Raising a lower bound with batches of operators: the valence electrons of gallane with its Ga–H2, Ga–H3 and Ga–H4 bonds stretched to 3.50 Å

Gallane (GaH₃, SMILES [GaH3]), with its Ga–H2, Ga–H3 and Ga–H4 bonds stretched from 1.57 to 3.50 Å. It lies in the xz plane. We keep 6 electrons in 7 localized RHF/def2-SVP orbitals, and freeze the other 28. Filled in the mean field: 1 = σ(H2–Ga–H4), 2 = σ(H2–Ga–H3), 3 = s(Ga). Empty: 4 = py(Ga), 5 = s(H2) + s(H3) + s(H4), 6 = px(Ga), 7 = pz(Ga).

Let a_p and b_p remove an up and a down electron from orbital p, and E_pq = a_p†a_q + b_p†b_q. Then H = Σ h_pq E_pq + ½ Σ (pq|rs) (E_pq E_rs − δ_qr E_ps) is defined by these rounded integrals, with h_pq = h_qp and (pq|rs) = (qp|rs) = (rs|pq). Any others are set to zero. That can drop small repulsion integrals, apart from their mean field, which we add to h. With that and the rounding, this H is only a model of the active space. Energies are in millihartree.
h11 = −1146, h22 = −1146, h33 = −1558, h44 = −1215, h55 = −1131, h66 = −1201, h77 = −1201, h13 = 3, h15 = 1, h16 = 38, h17 = 37, h23 = 3, h25 = 1, h26 = −38, h27 = 37, h35 = 58
(11|11) = 278, (11|22) = 158, (11|33) = 172, (11|44) = 159, (11|55) = 241, (11|66) = 183, (11|77) = 183, (22|22) = 278, (22|33) = 172, (22|44) = 159, (22|55) = 241, (22|66) = 183, (22|77) = 183, (33|33) = 360, (33|44) = 319, (33|55) = 163, (33|66) = 300, (33|77) = 301, (44|44) = 317, (44|55) = 151, (44|66) = 264, (44|77) = 264, (55|55) = 278, (55|66) = 181, (55|77) = 181, (66|66) = 286, (66|77) = 252, (77|77) = 286
(12|12) = 58, (13|13) = 14, (15|15) = 136, (16|16) = 25, (17|17) = 25, (23|23) = 14, (25|25) = 136, (26|26) = 25, (27|27) = 25, (34|34) = 66, (35|35) = 12, (36|36) = 57, (37|37) = 57, (46|46) = 16, (47|47) = 16, (56|56) = 35, (57|57) = 35, (67|67) = 17
(11|13) = −15, (11|15) = −64, (11|16) = 32, (11|17) = 32, (11|23) = 16, (11|25) = 63, (11|35) = 11, (11|36) = 9, (11|56) = −44, (11|67) = 17, (22|13) = 16, (22|15) = 63, (22|23) = −15, (22|25) = −64, (22|26) = −32, (22|27) = 32, (22|35) = 11, (22|36) = −9, (22|56) = 44, (22|67) = −17, (33|16) = −35, (33|17) = −34, (33|26) = 35, (33|27) = −34, (33|35) = −41, (44|16) = −29, (44|17) = −29, (44|26) = 29, (44|27) = −29, (44|35) = −35, (55|16) = 28, (55|17) = 28, (55|26) = −28, (55|27) = 28, (55|35) = 19, (66|12) = −17, (66|15) = −16, (66|16) = −21, (66|17) = −23, (66|25) = −16, (66|26) = 21, (66|27) = −23, (66|35) = −26, (66|57) = −11, (77|12) = 17, (77|15) = 17, (77|16) = −23, (77|17) = −21, (77|25) = 17, (77|26) = 23, (77|27) = −21, (77|35) = −25, (77|57) = 11
(12|13) = 17, (12|15) = 62, (12|16) = −15, (12|17) = 15, (12|23) = 17, (12|25) = 62, (12|26) = 15, (12|27) = 15, (12|37) = −8, (12|57) = 43, (13|15) = 31, (13|36) = −15, (13|37) = −15, (13|56) = 12, (13|57) = 13, (15|16) = −35, (15|27) = 35, (15|56) = 47, (15|57) = 47, (15|67) = −16, (16|17) = 14, (16|26) = −14, (16|35) = 11, (16|56) = −12, (16|57) = −12, (17|25) = 35, (17|27) = 14, (17|35) = 12, (17|56) = −12, (17|57) = 12, (23|25) = 31, (23|36) = 15, (23|37) = −15, (23|56) = −12, (23|57) = 13, (25|26) = 35, (25|56) = −47, (25|57) = 47, (25|67) = 16, (26|27) = −14, (26|35) = −11, (26|56) = −12, (26|57) = 12, (27|35) = 12, (27|56) = 12, (27|57) = 12, (34|45) = −13, (36|56) = −13, (37|57) = −12, (56|67) = −11

E₀ is the lowest energy of this finite-basis H for 6 electrons with total spin 0. ⟨H⟩ is linear in the moments γ_pq = ⟨E_pq⟩ and Γ(pq|rs) = ⟨E_pq E_rs⟩ − δ_qr γ_ps, the spin-free one- and two-electron reduced density matrices (RDMs). As H is real, we can take the state to be real, with γ_pq = γ_qp and Γ(pq|rs) = Γ(rs|pq) = Γ(qp|sr). Minimizing ⟨H⟩ over all values of the moments that meet a chosen set of necessary conditions is a semidefinite program, and gives a lower bound (the variational 2-RDM method, or bootstrap).

Our operators are the excitations E_pq, the triplet excitations M_pq = √6 b_p†a_q, the singlet pairs S_pq = b_q a_p + b_p a_q, the triplet pairs T_pq = √6 a_q a_p, the hole pairs S† and T†, and c_p = √2 a_p and c†. The square roots only clear fractions. Averaging a state over all directions of its spin leaves γ and Γ unchanged, so we always do so, for trial states too. Then γ and Γ determine the averages of our operators' products.

The N-representability conditions that we impose are:
- Sum rules, two for the number of electrons and one for the total spin: Σ γ_pp = 6, Σ_r Γ(pq|rr) = 5γ_pq and Σ_r Γ(pr|rq) = −γ_pq.
- Box bounds: 0 ≤ γ_pp ≤ 2, 0 ≤ Γ(pp|qq) ≤ 4, and any other γ is within ±1 and Γ within ±2.
- ⟨A†A⟩ ≥ 0 for each single operator A above.
- The square O†O has ⟨O†O⟩ ≥ 0 for every real combination O of the operators in a chosen basis, so that their moment matrix ⟨A†B⟩ is positive semidefinite. It has a block for each type of operator, and the constant 1 counts as type E. Complete blocks give the P (S, T), Q (S†, T†) and G (E, M) conditions.

This H is small enough to diagonalize, so we do that first. To make a trial state, we take the main kets of the exact lowest state, and optimize and round their amplitudes. This trial state, which we don't normalize, gives an upper bound. In its kets, pq creates the singlet pair a_p†b_q† + a_q†b_p†, and pp creates a_p†b_p†.
ψ = 50|11 22 33⟩ − 24|11 33 55⟩ − 24|22 33 55⟩ + 12|12 33 57⟩ − 11|11 33 56⟩ + 11|22 33 56⟩ + 8|33 55 77⟩ + 7|33 55 66⟩ + 6|16 33 55⟩ + 6|17 33 55⟩ − 6|26 33 55⟩ + 6|27 33 55⟩ − 5|11 22 44⟩ − 5|16 27 33⟩ − 3|11 22 35⟩ − 3|11 22 66⟩ − 3|11 22 77⟩ − 3|11 33 66⟩ + 3|11 33 67⟩ − 3|11 33 77⟩ − 3|12 33 66⟩ + 3|12 33 77⟩ − 3|15 33 77⟩ − 3|22 33 66⟩ − 3|22 33 67⟩ − 3|22 33 77⟩ − 3|25 33 77⟩ − 2|11 27 33⟩ + 2|11 44 55⟩ − 2|12 33 67⟩ + 2|15 33 66⟩ + 2|15 33 67⟩ − 2|16 33 77⟩ − 2|17 22 33⟩ − 2|17 33 66⟩ + 2|22 44 55⟩ + 2|25 33 66⟩ − 2|25 33 67⟩ + 2|26 33 77⟩ − 2|27 33 66⟩ + |11 44 56⟩ + |11 56 77⟩ − |12 44 57⟩ − |12 57 66⟩ − |22 44 56⟩ − |22 56 77⟩ − |33 66 77⟩
Its energy is U ≈ −5166.231, and its correlation energy, counted from its first ket, is 218. The orbitals hold 1.41, 1.41, 1.97, 0.01, 0.78, 0.19 and 0.22 electrons, each rounded separately. By the gap we mean U minus the lower bound, and by a gain or loss a rise or fall of the lower bound. We also solve with complete blocks beforehand, and use that bound and E₀ to judge our progress and decide when to stop.

We start from the 103 operators that come nearest to annihilating ψ, and add 23 by a quick search that, after each solve, takes the candidate with the highest estimated gain per operator. That gives this basis:
Block E: all but the constant, E13, E15, E22, E23, E25, E41, E42, E43, E45, E51, E52, E55, E61, E62, E63, E65, E71, E72 and E75
Block M: all but M12, M13, M21, M41, M42, M45, M51, M52, M53, M61, M62, M63, M71, M72 and M73
Block S: all but S13, S23, S35 and S37
Block S†: S11†, S12†, S13†, S15†, S22†, S23†, S25†, S33†, S34†, S35†, S36†, S37†
Block T: all but T12, T13, T15, T23, T25, T35, T36 and T37
Block T†: T12†, T13†, T15†, T23†, T25†, T34†, T35†, T36†, T37†
Block c: c4, c6, c7
Block c†: c3†
The bound is then −5591.

For a large molecule, one solve for each operator is too slow, so here we add batches of up to 7. A candidate is an operator or small group that would give its block a negative eigenvalue at the minimizer, and its square is that of the lowest eigenvector. In each round we shortlist up to 80 candidates, by cheap estimates that use ψ. Choices are made before rounding, and ties or very near ties are broken arbitrarily. Gains, losses and computed bounds follow from the rounded gaps, so a very small gain or loss shows as zero. Moments, matrix entries, weights and other diagnostics are each rounded from unrounded values, so they can disagree in the last digits, or show as zero when small. Numbers are computed in floating point unless they are called proved. Proved bounds are rounded outwards, and the windows between them come from the printed numbers, as do percentages. By the minimizer we mean the optimal moments, taken near their analytic centre if they aren't unique.

If a square averages to −v at the minimizer, forcing it up to zero should raise the bound by about kv²/2, where k is its stiffness. A new operator often gains more than that, since it allows other squares too. One extra solve gives the stiffness of every square: 1/k = gᵀ(∇²Φ)⁻¹g, where g is the gradient of that average with respect to the independent moments, and Φ = −μ Σ log det is the interior-point solver's barrier, summed over the blocks and scalar inequalities, at the central path's point with μ = gap/200.

Candidates can overlap, if they push the minimizer the same way. With C_ij = g_iᵀ(∇²Φ)⁻¹g_j, the overlap of two is C_ij/√(C_ii C_jj), and a batch's joint estimate is the maximum of w·v − wᵀCw/2 over weights w ≥ 0. We fill batches in several ways: by violation per operator, by estimate per operator, by whatever adds most to the joint estimate per operator, and by estimate within each of the two most promising blocks, if that gives a full batch that is new. To offset the factors √6, we divide the violations in blocks M, T and T† by 3 before comparing them. We then solve again for each batch and keep the best. The gains of single candidates and pairs are shown only for comparison, and the pairs are mostly those with the lowest and highest overlaps.

The dual solution is a certificate: it writes ⟨H⟩ as the bound plus nonnegative terms, such as weighted squares. A term's slack is its value in ψ, so the slacks add up to the gap and show where the bound, or ψ, falls short. In a tight certificate, an operator's square can therefore have a large weight only if the operator nearly annihilates ψ. A certificate's split into squares isn't unique, so squares that we quote in different places can come from different splits.

Round 1. The gap is 425.
The off-diagonal moments that lower the minimizer's energy most, relative to ψ, are Γ(27|33) = 0.87 (−0.07 in ψ; coefficient −68 in ⟨H⟩, counting every term with this moment), Γ(17|33) = 0.74 (−0.07 in ψ; coefficient −68 in ⟨H⟩), Γ(26|33) = −0.75 (0.00 in ψ; coefficient 70 in ⟨H⟩) and Γ(16|33) = 0.67 (0.00 in ψ; coefficient −70 in ⟨H⟩).
The candidates in any of the batches:
add | lowest eigenvector of the enlarged matrix | eigenvalue −v | eigenvector's square in ψ | k | kv²/2 | gain
1 | 0.4 E33 + 0.3 E77 + 0.3 E36 − 0.6 + … | −0.20 | 0.26 | 870 | 17 | 27
E13 | 0.6 E13 + 0.6 E57 + 0.4 E56 + 0.1 E21 + … | −1.1 | 0.34 | 31 | 19 | 15
E15 | 0.6 E15 − 0.5 E37 − 0.4 E36 + 0.3 E31 + … | −1.0 | 0.23 | 25 | 13 | 25
E22 | 0.6 E22 + 0.4 E31 − 0.4 E36 + 0.2 E56 + … | −0.84 | 0.40 | 44 | 16 | 20
E23 | 0.7 E23 + 0.5 E57 − 0.4 E56 − 0.3 E17 + … | −1.1 | 0.37 | 18 | 11 | 14
E55 | 0.6 E33 − 0.6 E55 + 0.3 E77 − 0.3 E53 + … | −0.71 | 0.94 | 82 | 21 | 25
E65 | 0.6 E65 + 0.5 E31 − 0.5 E32 − 0.4 E36 + … | −0.91 | 0.28 | 52 | 22 | 25
E75 | 0.6 E75 + 0.5 E31 + 0.5 E32 − 0.2 E37 + … | −1.1 | 0.32 | 38 | 23 | 22
S35 | 0.5 S35 − 0.4 S66 + 0.4 S11 + 0.3 S55 + … | −0.59 | 0.66 | 73 | 13 | 27
S26† | 0.6 S25† + 0.5 S26† − 0.4 S22† − 0.3 S35† + … | −0.41 | 0.24 | 98 | 8 | 16
S27† | 0.6 S15† + 0.5 S27† + 0.4 S22† + 0.3 S35† + … | −0.42 | 0.22 | 94 | 8 | 20
S56† | 0.6 S56† + 0.3 S13† − 0.3 S11† − 0.3 S25† + … | −0.83 | 0.19 | 3.7 | 1 | 44
T35 | 0.6 T35 + 0.5 T17 + 0.4 T16 + 0.4 T27 + … | −2.4 | 0.76 | 12 | 35 | 31
T16†, T17†, T26†, T27† | 0.7 T35† + 0.4 T17† + 0.3 T16† + 0.3 T27† + … | −2.8 | 0.58 | 10 | 39 | 29
T56† | 0.8 T25† + 0.6 T56† − 0.2 T15† − 0.2 T13† + … | −0.46 | 1.3 | 8.6 | 1 | 1
T57† | 0.7 T25† − 0.5 T57† + 0.5 T15† + 0.2 T37† + … | −0.76 | 1.3 | 11 | 3 | 5
T67† | 0.8 T37† − 0.4 T15† + 0.4 T35† + 0.2 T67† + … | −0.048 | 0.23 | 14 | <1 | 0
Some pairs of them:
one | other | overlap | gain from both
1 | E65 | 0.02 | 55
E13 | T35 | 0.65 | 35
S56† | T56† | −0.58 | 47
T35 | T16†, T17†, T26†, T27† | 0.92 | 33
The batches:
filled by | candidates | sum of estimates | joint estimate | gain
most violated | E23; E13; E75; E15; E65; E22; S56† | 105 | 66 | 132
highest estimates | T35; E65; E75; E55; E13; 1; E22 | 153 | 92 | 113
best joint estimate | T35; E55; S35; E22; S26†; S27†; 1 | 118 | 131 | 133
block E only | E65; E75; E55; E13; 1; E22; E15 | 131 | 94 | 127
block T† only | T16†, T17†, T26†, T27†; T57†; T56†; T67† | 43 | 43 | 42
We keep the constant, E22, E55, S35, S26†, S27† and T35. The new certificate has E22 in the square of E22 + 0.77 E55 + 0.65 E11 − 2.31 + …, with weight 32.

Round 2. The gap is 291.7.
The candidates in any of the batches:
add | eigenvector | −v | in ψ | k | kv²/2 | gain
E13 | 0.5 E56 + 0.5 E57 + 0.4 E13 + 0.3 E12 + … | −0.23 | 0.23 | 88 | 2.3 | 3.7
E15 | 0.5 E15 − 0.4 E36 − 0.3 E37 + 0.3 E56 + … | −0.43 | 0.16 | 53 | 4.9 | 15.2
E23 | 0.5 E23 − 0.5 E17 + 0.3 E57 − 0.3 E26 + … | −0.39 | 0.28 | 55 | 4.2 | 7.4
E25 | 0.5 E25 + 0.5 E36 − 0.4 E37 + 0.3 E57 + … | −0.33 | 0.16 | 37 | 2.0 | 9.2
E63 | 0.7 E36 + 0.4 E63 − 0.3 E56 + 0.3 E32 + … | −0.21 | 0.23 | 160 | 3.5 | 7.9
E65 | 0.5 E36 − 0.5 E31 + 0.4 E32 − 0.4 E65 + … | −0.28 | 0.16 | 130 | 5.1 | 8.0
E71 | 0.5 E71 − 0.5 E32 + 0.3 E35 − 0.3 E76 + … | −0.33 | 0.46 | 23 | 1.3 | 10.1
E75 | 0.5 E32 + 0.4 E75 + 0.4 E31 − 0.3 E37 + … | −0.28 | 0.16 | 130 | 5.1 | 8.0
S13 | 0.5 S13 + 0.4 S56 + 0.4 S12 − 0.3 S36 + … | −0.40 | 0.57 | 2.6 | 0.2 | 3.0
S16† | 0.6 S15† − 0.5 S16† − 0.4 S11† − 0.2 S35† + … | −0.25 | 0.19 | 40 | 1.3 | 9.2
S17† | 0.6 S25† + 0.4 S17† + 0.4 S11† + 0.3 S23† + … | −0.27 | 0.19 | 10 | 0.4 | 8.2
S55† | 0.6 S55† + 0.5 S22† + 0.4 S11† − 0.3 S26† + … | −0.55 | 0.12 | 9.3 | 1.4 | 21.4
S56† | 0.6 S56† + 0.4 S15† − 0.3 S25† + 0.3 S13† + … | −0.59 | 0.16 | 3.2 | 0.6 | 28.3
S57† | 0.6 S57† + 0.4 S15† + 0.4 S12† + 0.3 S25† + … | −0.59 | 0.19 | 5.2 | 0.9 | 34.8
S66† | 0.5 S33† − 0.4 S35† − 0.4 S25† + 0.3 S66† + … | −0.13 | 0.45 | 7.8 | 0.1 | 2.1
S77† | 0.4 S15† − 0.4 S35† − 0.4 S13† + 0.2 S77† + … | −0.083 | 0.32 | 97 | 0.3 | 2.2
Some pairs of them:
one | other | overlap | gain from both
E15 | S57† | −0.57 | 53.9
E25 | E75 | 0.04 | 17.8
S13 | S56† | 0.50 | 31.9
S13 | S57† | 0.50 | 39.4
The batches:
filled by | candidates | sum of estimates | joint estimate | gain
most violated | S56†; S57†; S55†; E15; S13; E23; E71 | 13.5 | 19 | 124.5
highest estimates | E15; E65; E75; E23; E63; E13; E25 | 27.1 | 22 | 66.6
best joint estimate | E15; S57†; E25; S55†; E23; E65; E75 | 23.6 | 45 | 124.2
block S† only | S55†; S16†; S57†; S56†; S17†; S77†; S66† | 5.0 | 4.6 | 149.7
We keep S16†, S17†, S55†, S56†, S57†, S66† and S77†. The new certificate has S66† in the square of S33† − 0.38 S25† − 0.38 S15† + 0.33 S66† + …, with weight 29, and its cross terms with S66† supply 39 of the coefficient 57 of Γ(36|36) in ⟨H⟩.

Round 3. The gap is 142.0.
Off the diagonal, the energy is lowered most by Γ(34|34) = −0.60 (−0.16 in ψ; coefficient 66 in ⟨H⟩), Γ(25|57) = −0.26 (−0.01 in ψ; coefficient 94 in ⟨H⟩), Γ(12|75) = −0.49 (−0.22 in ψ; coefficient 86 in ⟨H⟩) and Γ(11|25) = −0.21 (−0.02 in ψ; coefficient 126 in ⟨H⟩).
The candidates in any of the batches:
add | eigenvector | −v | in ψ | k | kv²/2 | gain
E13 | 0.4 E13 − 0.4 E27 + 0.4 E57 + 0.3 E16 + … | −0.29 | 0.22 | 85 | 3.6 | 7.5
E15 | 0.7 E15 − 0.4 E37 − 0.3 E27 − 0.3 E36 + … | −0.79 | 0.30 | 36 | 11 | 16.1
E23 | 0.4 E23 − 0.4 E17 + 0.4 E57 − 0.3 E26 + … | −0.28 | 0.22 | 79 | 3.1 | 7.0
E25 | 0.7 E25 − 0.4 E37 − 0.3 E17 + 0.3 E36 + … | −0.78 | 0.30 | 35 | 11 | 15.8
E43 | 0.9 E34 − 0.4 E54 + 0.3 E43 − 0.04 E24 + … | −0.19 | 0.14 | 580 | 10 | 7.2
E51 | 0.6 E51 − 0.6 E37 − 0.4 E36 − 0.2 E73 + … | −0.88 | 0.47 | 28 | 11 | 10.7
E52 | 0.6 E52 − 0.6 E37 + 0.4 E36 − 0.2 E73 + … | −0.89 | 0.47 | 27 | 11 | 10.6
E65 | 0.4 E65 − 0.4 E11 + 0.4 E22 + 0.4 E31 + … | −0.29 | 0.16 | 89 | 3.7 | 6.9
E75 | 0.5 E75 + 0.4 E31 + 0.4 E21 + 0.4 E12 + … | −0.39 | 0.17 | 80 | 6.1 | 7.6
M53 | 0.5 M53 + 0.5 M17 + 0.5 M27 + 0.4 M16 + … | −1.0 | 0.95 | 12 | 6.0 | 6.0
S44† | 0.9 S33† + 0.3 S44† − 0.2 S35† + 0.2 S66† + … | −0.29 | 0.33 | 300 | 13 | 12.7
T12 | 0.5 T27 − 0.5 T26 − 0.4 T16 − 0.1 T12 + … | −0.014 | 0.23 | 23 | <0.1 | 0.0
T13 | 0.6 T56 + 0.6 T57 − 0.5 T13 − 0.2 T27 + … | −0.84 | 1.1 | 15 | 5.3 | 3.7
T15 | 0.6 T27 + 0.5 T15 − 0.5 T16 + 0.3 T57 + … | −0.73 | 0.10 | 16 | 4.3 | 4.5
T23 | 0.6 T56 − 0.6 T57 + 0.5 T23 + 0.2 T17 + … | −0.81 | 1.1 | 15 | 4.9 | 3.4
T25 | 0.6 T17 + 0.5 T25 + 0.5 T26 + 0.3 T57 + … | −0.78 | 0.12 | 16 | 4.9 | 4.8
T36 | 0.5 T26 + 0.5 T17 − 0.5 T27 + 0.06 T36 + … | −0.0034 | 0.22 | 100 | <0.1 | 0.0
T37 | 0.7 T16 − 0.6 T26 + 0.4 T35 + 0.05 T37 + … | −0.0023 | 0.39 | 200 | <0.1 | 0.0
T57† | 0.6 T13† + 0.6 T23† − 0.6 T57† − 0.1 T37† + … | −0.90 | 1.0 | 12 | 4.9 | 3.9
Some pairs of them:
one | other | overlap | gain from both
E15 | T37 | −0.04 | 16.1
E51 | T13 | 0.62 | 11.2
E52 | T23 | 0.63 | 11.0
T15 | T25 | −0.22 | 11.3
The batches:
filled by | candidates | sum of estimates | joint estimate | gain
most violated | E52; E51; E15; E25; E75; M53; T57† | 61.0 | 37 | 69.3
highest estimates | S44†; E15; E51; E52; E43; E25; M53 | 73.0 | 51 | 85.0
best joint estimate | S44†; E15; E52; E51; E23; E13; E25 | 63.7 | 69 | 85.5
block E only | E15; E51; E52; E43; E25; E75; E65 | 63.8 | 51 | 79.2
block T only | T13; T23; T25; T15; T12; T36; T37 | 19.4 | 19 | 18.2
We keep E13, E15, E23, E25, E51, E52 and S44†. To see why E15 and E51 go together, note that E15|22 33 55⟩ = E51|11 22 33⟩. These kets have amplitudes −24 and 50 in ψ, so they cancel in E15 + 0.48 E51. Its square averages to 0.25 in ψ, against 0.45 for E15 alone. The new certificate has E51 in the square of E36 + 0.83 E37 − 0.65 E15 − 0.48 E51 + …, with weight 15.

Round 4. The gap is 56.5.
Slack in each block or other part of the certificate, leaving out any that rounds to zero: E 21, M 4, S 11, S† 20, T 1.
Terms with most slack, taking at most one from each block: the square of S33† − 0.41 S35† + 0.22 S44† + 0.2 S66† + … with weight 55 has 12; the square of E55 + 0.95 E11 + 0.94 E22 − 2.76 + … with weight 36 has 9.
The candidates in any of the batches:
add | eigenvector | −v | in ψ | k | kv²/2 | gain
E43 | 0.9 E34 − 0.3 E54 + 0.2 E43 + 0.06 E47 + … | −0.077 | 0.039 | 1000 | 3.0 | 2.2
E61 | 0.4 E11 + 0.4 E35 + 0.4 E17 + 0.2 E61 + … | −0.064 | 0.11 | 120 | 0.2 | 1.7
E62 | 0.4 E22 + 0.4 E35 + 0.4 E27 − 0.2 E62 + … | −0.063 | 0.11 | 130 | 0.3 | 1.7
E63 | 0.7 E36 − 0.4 E56 + 0.3 E11 + 0.2 E63 + … | −0.073 | 0.11 | 71 | 0.2 | 2.8
E65 | 0.5 E36 − 0.4 E65 − 0.3 E27 − 0.3 E22 + … | −0.10 | 0.091 | 28 | 0.1 | 1.8
E71 | 0.4 E35 + 0.3 E11 − 0.3 E32 + 0.3 E71 + … | −0.081 | 0.12 | 62 | 0.2 | 1.7
E72 | 0.4 E35 + 0.3 E56 + 0.3 E22 + 0.3 E72 + … | −0.086 | 0.12 | 55 | 0.2 | 1.8
E75 | 0.5 E57 − 0.5 E37 + 0.3 E12 + 0.2 E75 + … | −0.038 | 0.060 | 240 | 0.2 | 0.9
M12, M21, M51 | 0.7 M37 + 0.4 M12 + 0.4 M21 − 0.2 M66 + … | −0.28 | 0.30 | 10 | 0.4 | 0.8
M52 | 0.5 M36 − 0.4 M37 − 0.4 M17 + 0.3 M52 + … | −0.14 | 0.23 | 22 | 0.2 | 0.4
M53 | 0.6 M35 − 0.5 M33 + 0.4 M44 + 0.2 M53 + … | −0.13 | 0.22 | 30 | 0.3 | 1.7
M71 | 0.8 M32 − 0.3 M16 − 0.2 M57 + 0.2 M71 + … | −0.070 | 0.15 | 27 | 0.1 | 0.2
M72 | 0.8 M31 + 0.4 M26 − 0.3 M57 + 0.2 M72 + … | −0.074 | 0.16 | 25 | 0.1 | 0.2
S67† | 0.5 S15† − 0.5 S25† − 0.3 S11† − 0.1 S67† + … | −0.025 | 0.020 | 100 | <0.1 | 1.5
T15 | 0.6 T16 − 0.6 T27 − 0.4 T15 − 0.2 T67 + … | −0.18 | 0.12 | 16 | 0.3 | 0.5
T25 | 0.6 T26 + 0.6 T17 + 0.4 T25 − 0.2 T67 + … | −0.20 | 0.13 | 13 | 0.3 | 0.5
Some pairs of them:
one | other | overlap | gain from both
E61 | E62 | 0.68 | 3.2
E63 | E72 | −0.26 | 4.6
E63 | S67† | −0.91 | 4.4
E65 | E72 | 0.57 | 3.7
The batches:
filled by | candidates | sum of estimates | joint estimate | gain
most violated | E65; E72; E71; E43; E63; T25; E61 | 4.2 | 4.1 | 12.2
highest estimates | E43; T15; E61; E62; T25; M53; M52 | 4.6 | 4.1 | 8.6
best joint estimate | E43; T15; T25; M53; E61; E63; S67† | 4.3 | 5.9 | 10.8
block E only | E43; E61; E62; E71; E72; E63; E75 | 4.3 | 4.1 | 14.6
block M only | M53; M52; M12, M21, M51; M72; M71 | 1.1 | 0.8 | 3.2
We keep E43, E61, E62, E63, E71, E72 and E75. Note that E34|11 22 44⟩ = E43|11 22 33⟩. These kets have amplitudes −5 and 50 in ψ, so they cancel in E34 + 0.1 E43. Its square averages to 0.0028 in ψ, against 0.015 for E34 alone. The new certificate has E43 in the square of E34 − 0.24 E54 + 0.19 E43 + …, with weight 53, and its cross terms with E43 supply 20 of the coefficient 66 of Γ(34|34) in ⟨H⟩.

Round 5. The gap is 41.9.
Terms with most slack: the square of S33† − 0.39 S35† + 0.18 S44† + 0.17 S66† + … with weight 47 has 8; the square of E55 + 0.86 E22 + 0.85 E11 − 2.76 + … with weight 65 has 5.
Off the diagonal, the energy is lowered most by Γ(37|37) = −0.27 (−0.07 in ψ; coefficient 57 in ⟨H⟩), Γ(34|34) = −0.32 (−0.16 in ψ; coefficient 66 in ⟨H⟩) and γ35 = −0.14 (−0.05 in ψ; coefficient 116 in ⟨H⟩).
The candidates in any of the batches:
add | eigenvector | −v | in ψ | k | kv²/2 | gain
E45 | E34 − 0.2 E54 + 0.2 E43 − 0.08 E45 + … | −0.0048 | 0.027 | 3700 | <0.1 | 0.2
E65 | 0.5 E56 − 0.4 E11 + 0.4 E22 + 0.3 E65 + … | −0.085 | 0.036 | 400 | 1.4 | 5.4
M12, M21, M72, M73 | 0.7 M37 − 0.4 M57 + 0.3 M21 + 0.3 M12 + … | −0.12 | 0.19 | 20 | 0.1 | 0.5
M53 | 0.7 M33 − 0.6 M35 − 0.3 M55 − 0.2 M53 + … | −0.12 | 0.13 | 61 | 0.4 | 1.6
M61 | 0.7 M31 − 0.3 M15 − 0.3 M57 − 0.1 M61 + … | −0.048 | 0.16 | 37 | <0.1 | 0.2
M62 | 0.7 M32 − 0.4 M25 − 0.3 M57 + 0.1 M62 + … | −0.045 | 0.16 | 38 | <0.1 | 0.2
S13 | 0.8 S67 − 0.4 S15 − 0.2 S57 − 0.1 S13 + … | −0.011 | 0.037 | 850 | 0.1 | 0.2
S23 | 0.8 S67 + 0.4 S25 + 0.2 S57 + 0.1 S23 + … | −0.012 | 0.038 | 840 | 0.1 | 0.2
S37 | 0.7 S66 − 0.4 S37 + 0.3 S55 − 0.2 S16 + … | −0.022 | 0.069 | 220 | 0.1 | 0.1
S67† | 0.5 S25† − 0.5 S15† + 0.3 S23† + 0.1 S67† + … | −0.020 | 0.017 | 1500 | 0.3 | 1.3
T15 | 0.6 T16 − 0.5 T27 − 0.4 T57 − 0.3 T15 + … | −0.091 | 0.056 | 20 | 0.1 | 0.1
T25 | 0.7 T26 + 0.5 T17 + 0.4 T57 + 0.3 T25 + … | −0.090 | 0.064 | 20 | 0.1 | 0.1
Some pairs of them:
one | other | overlap | gain from both
M62 | T25 | 0.05 | 0.3
S13 | S23 | −0.07 | 0.4
S13 | S67† | 0.29 | 1.4
S23 | S67† | 0.31 | 1.4
The batches:
filled by | candidates | sum of estimates | joint estimate | gain
most violated | E65; M53; T15; T25; S37; S67†; M61 | 2.4 | 2.2 | 8.0
highest estimates | E65; M53; S67†; T15; T25; S23; S13 | 2.5 | 2.2 | 7.8
best joint estimate | E65; M53; S67†; E45; S37; M62; M61 | 2.2 | 2.3 | 8.3
block M only | M53; M61; M12, M21, M72, M73; M62 | 0.5 | 0.5 | 2.1
We keep E45, E65, M53, M61, M62, S37 and S67†.

With 35 operators added, the bound is −5199.8 and the gap is 33.6. We stop here, because little is left to gain in this way.

To judge what completing one block would gain, we can add up kv²/2 over the negative eigenvectors that it would have at the last minimizer:
block | lowest eigenvalue | Σ kv²/2 | gain
E | −0.00069 | <0.1 | 0.0
M | −0.17 | 0.3 | 0.6
S | −0.0053 | <0.1 | 0.1
S† | 0 | 0 | 0.0
T | −0.077 | 0.1 | 0.2
T† | 0.10 | 0 | 0.0
Completing every block, which gives all of P, Q and G, would leave a gap of 32.8. Adding the T1 and T2 conditions as well, ⟨O†O + OO†⟩ ≥ 0 for every cubic O, would leave 10.42.

The sum-of-squares certificate for the conditions that we chose, rounded to rational numbers and verified in exact arithmetic, proves E₀ ≥ −5199.9. These are some of its main squares:
weight | operator | slack
97 | E55 + 0.8 E22 + 0.79 E11 − 2.72 + … | 4.3
58 | E15 + 0.67 E51 + 0.52 E57 + 0.5 E56 + … | 1.8
57 | E25 + 0.67 E52 − 0.51 E56 + 0.51 E57 + … | 1.8
49 | S25† + 0.52 S12† + 0.34 S23† − 0.27 S22† + … | 0.5
49 | S15† + 0.54 S12† + 0.35 S13† − 0.27 S11† + … | 0.5
14 | S55† + 0.98 S22† + 0.98 S11† + 0.61 S35† + … | 0.9
Note that E25|11 33 55⟩ = E52|11 22 33⟩. These kets have amplitudes −24 and 50 in ψ, so they cancel in E25 + 0.48 E52. Its square averages to 0.25 in ψ, against 0.45 for E25 alone.
Since S23† puts an electron into the nearly full s(Ga), it nearly annihilates ψ, and its square averages to only 0.0044 there.
Since S13† puts an electron into the nearly full s(Ga), it nearly annihilates ψ, and its square averages to only 0.0044 there.

With the trial state, we have proved −5199.9 ≤ E₀ ≤ −5166.2, a window of 33.7, or 15% of ψ's correlation energy. Our earlier diagonalization gave E₀ ≈ −5175.1, so the lower bound is off by 24.8 and the upper by 8.9.